XY network of six spins with a mode that stretches three bonds

With Pauli matrices X, Y, Z, and no cut-off on the quanta, whose energy is the unit,
H = h + a†a + gV(a + a†), g = 0.2,
h = 0.5(Z₁ + Z₂ + Z₃ + Z₄ + Z₅ + Z₆) + 0.5(X₁X₂ + Y₁Y₂ + X₁X₅ + Y₁Y₅ + X₂X₃ + Y₂Y₃ + X₂X₆ + Y₂Y₆ + X₃X₄ + Y₃Y₄ + X₄X₅ + Y₄Y₅ + X₄X₆ + Y₄Y₆),
V = X₁X₅ + Y₁Y₅ + X₂X₆ + Y₂Y₆ + X₃X₄ + Y₃Y₄.
Enclose the lowest energy E.

Bounds are rounded outwards (lower ones down, upper ones up). Gaps come from the printed numbers.

h has the lowest level −4.376. With |A|² = A†A, dropping |a + gV|² leaves h − 0.04V² ≥ −5.126, where
V² = 6 − 2(Z₁Z₅ + Z₂Z₆ + Z₃Z₄) + 2(X₁X₂X₅X₆ + X₁Y₂X₅Y₆ + Y₁X₂Y₅X₆ + Y₁Y₂Y₅Y₆ + X₁X₃X₄X₅ + X₁Y₃Y₄X₅ + Y₁X₃X₄Y₅ + Y₁Y₃Y₄Y₅ + X₂X₃X₄X₆ + X₂Y₃Y₄X₆ + Y₂X₃X₄Y₆ + Y₂Y₃Y₄Y₆).
The bound ignores the commutators
C = [h, V] = i(Z₁X₂Y₅ − Z₁Y₂X₅ + X₁Z₂Y₆ − Y₁Z₂X₆ − X₁Y₄Z₅ + Y₁X₄Z₅ + X₂Z₃Y₄ − Y₂Z₃X₄ + Z₂X₃Y₆ − Z₂Y₃X₆ − X₂Y₄Z₆ + Y₂X₄Z₆ − X₃Z₄Y₅ + Y₃Z₄X₅ − X₃Z₄Y₆ + Y₃Z₄X₆),
D = [V, C] = −4(X₁X₂ + Y₁Y₂ + X₂X₃ + Y₂Y₃ + X₄X₅ + Y₄Y₅ + X₄X₆ + Y₄Y₆) + 4(Z₁Z₂X₅X₆ + Z₁Z₂Y₅Y₆ + X₁X₃Z₄Z₅ + Y₁Y₃Z₄Z₅ + X₂X₃Z₄Z₆ + Y₂Y₃Z₄Z₆ + Z₂Z₃X₄X₆ + Z₂Z₃Y₄Y₆),
C†C = 16 + 2(X₁X₃ + Y₁Y₃ − Z₁Z₄ − Z₁Z₆ − Z₂Z₅ − Z₃Z₅ + X₅X₆ + Y₅Y₆) − 8(Z₂Z₄ + Z₃Z₆) − 2(X₁Z₂X₃Z₄ + Y₁Z₂Y₃Z₄ + Z₁X₂X₃Z₄ + Z₁Y₂Y₃Z₄ + X₁X₂Z₃Z₅ + Y₁Y₂Z₃Z₅ − X₁X₂X₄X₅ − X₁Y₂X₄Y₅ − Y₁X₂Y₄X₅ − Y₁Y₂Y₄Y₅ − X₁X₂X₄X₆ − X₁Y₂Y₄X₆ − Y₁X₂X₄Y₆ − Y₁Y₂Y₄Y₆ − X₁X₂X₅X₆ − X₁X₂Z₅Z₆ − X₁Y₂Y₅X₆ − Y₁X₂X₅Y₆ − Y₁Y₂Y₅Y₆ − Y₁Y₂Z₅Z₆ − X₁X₃X₄X₅ − X₁Y₃X₄Y₅ − Y₁X₃Y₄X₅ − Y₁Y₃Y₄Y₅ − Z₁Z₃X₄X₅ − Z₁Z₃Y₄Y₅ + Z₁X₄X₅Z₆ + Z₁Y₄Y₅Z₆ − X₂X₃X₄X₅ − X₂Y₃X₄Y₅ − Y₂X₃Y₄X₅ − Y₂Y₃Y₄Y₅ + Z₂X₄Z₅X₆ + Z₂Y₄Z₅Y₆ + Z₂Z₄X₅X₆ + Z₂Z₄Y₅Y₆) + 8(X₂X₃X₄X₆ + X₂Y₃X₄Y₆ + Y₂X₃Y₄X₆ + Y₂Y₃Y₄Y₆ + Z₂Z₃Z₄Z₆) − 2(X₁Z₂X₃Y₄Z₅Y₆ + X₁Z₂X₃Z₄Y₅Y₆ − X₁Z₂Y₃Y₄Z₅X₆ − X₁Z₂Y₃Z₄X₅Y₆ − Y₁Z₂X₃X₄Z₅Y₆ − Y₁Z₂X₃Z₄Y₅X₆ + Y₁Z₂Y₃X₄Z₅X₆ + Y₁Z₂Y₃Z₄X₅X₆ + Z₁X₂X₃Z₄Y₅Y₆ − Z₁X₂Y₃Z₄Y₅X₆ − Z₁Y₂X₃Z₄X₅Y₆ + Z₁Y₂Y₃Z₄X₅X₆).

Eigenstates have ⟨[H, Va]⟩ = ⟨(C − V)a − gV²⟩ = 0. Adding cg times this and its adjoint turns the square into |a + g(1 − c)V − gcC|², and leaves h − g²[(1 + c²)V² − c(1 − c)D + c²C†C]. Its lowest level, a lower bound on E for any c, is at least −5.105 at c = 0.03, −5.095 at 0.05, −5.085 at 0.1, −5.094 at 0.15 and −5.124 at 0.2 (near the best of eleven values tried, 30 ms in all). For c = 0.1 the operator is
h − 0.0404V² + 0.0036D − 0.0004C†C.

The adiabatic bound works with the coordinate q = (a + a†)/2 instead. The zero-point energy of an oscillator of frequency κ gives a†a ≥ (1 − κ²)q² − (1 − κ)/2, and what is left can be minimized at each q. The lowest level of h + 0.4qV is concave in q, so it lies above its chords, and its slope is at most 2.4 in size. At q = −1.4, −1.2, …, 1.4 it is at least −3.836, −3.83, −3.849, −3.896, −3.971, −4.076, −4.212, −4.377, −4.567, −4.781, −5.166, −5.593, −6.028, −6.469, −6.915. With κ = 0.2 the worst piece is −3.823 − 2.205q + 0.96q² − 0.4, at q ≈ 1.148, so E ≥ −5.490. A finer and wider grid gives −5.489 at κ = 0.2, and a coherent state at q = 1.1 gives E ≤ −5.037.

Ritz gives −4.604 with 1 quantum, −4.851 with 2, −5.027 with 4 and −5.052061 with 8. From below, E ≥ x if every 64×64 pivot Fₙ = h + n − x − (n + 1)g²VFₙ₊₁⁻¹V is positive, where a completed square shows Fₙ ≥ n/2 for large n. With that and Ritz at 19 quanta, E is in [−5.0521132, −5.0521131] (0.1 s). Relative to the shift from h's level (≈ 0.676) the gaps are 11% (square), 4.9% (commutator) and 65% (adiabatic).

uncertified means | h | V² | D | C†C
lowest level at c = 0 | −3.88 | 31.08 | 20.63 | 44.85
at c = 0.1 | −3.86 | 31.57 | 19.64 | 45.30
Ritz state, with ⟨a†a⟩ ≈ 1.2 | −3.83 | 31.96 | 18.64 | 46.64

As g varies, with the lower bounds on the left:
g | square | commutator (c) | adiabatic (κ) | E | coherent state
0.05 | −4.401 | −4.396 (0.15) | −4.497 (0.88) | [−4.393, −4.392] | −4.388
0.1 | −4.474 | −4.455 (0.15) | −4.641 (0.7) | [−4.444, −4.443] | −4.429
0.15 | −4.604 | −4.567 (0.15) | −4.939 (0.3) | [−4.540, −4.539] | −4.525
0.2 | −5.126 | −5.085 (0.1) | −5.489 (0.2) | [−5.053, −5.052] | −5.037
0.3 | −6.745 | −6.698 (0.1) | −7.127 (0.1) | [−6.657, −6.656] | −6.644
0.4 | −9.128 | −9.077 (0.05) | −9.529 (0.05) | [−9.046, −9.045] | −9.037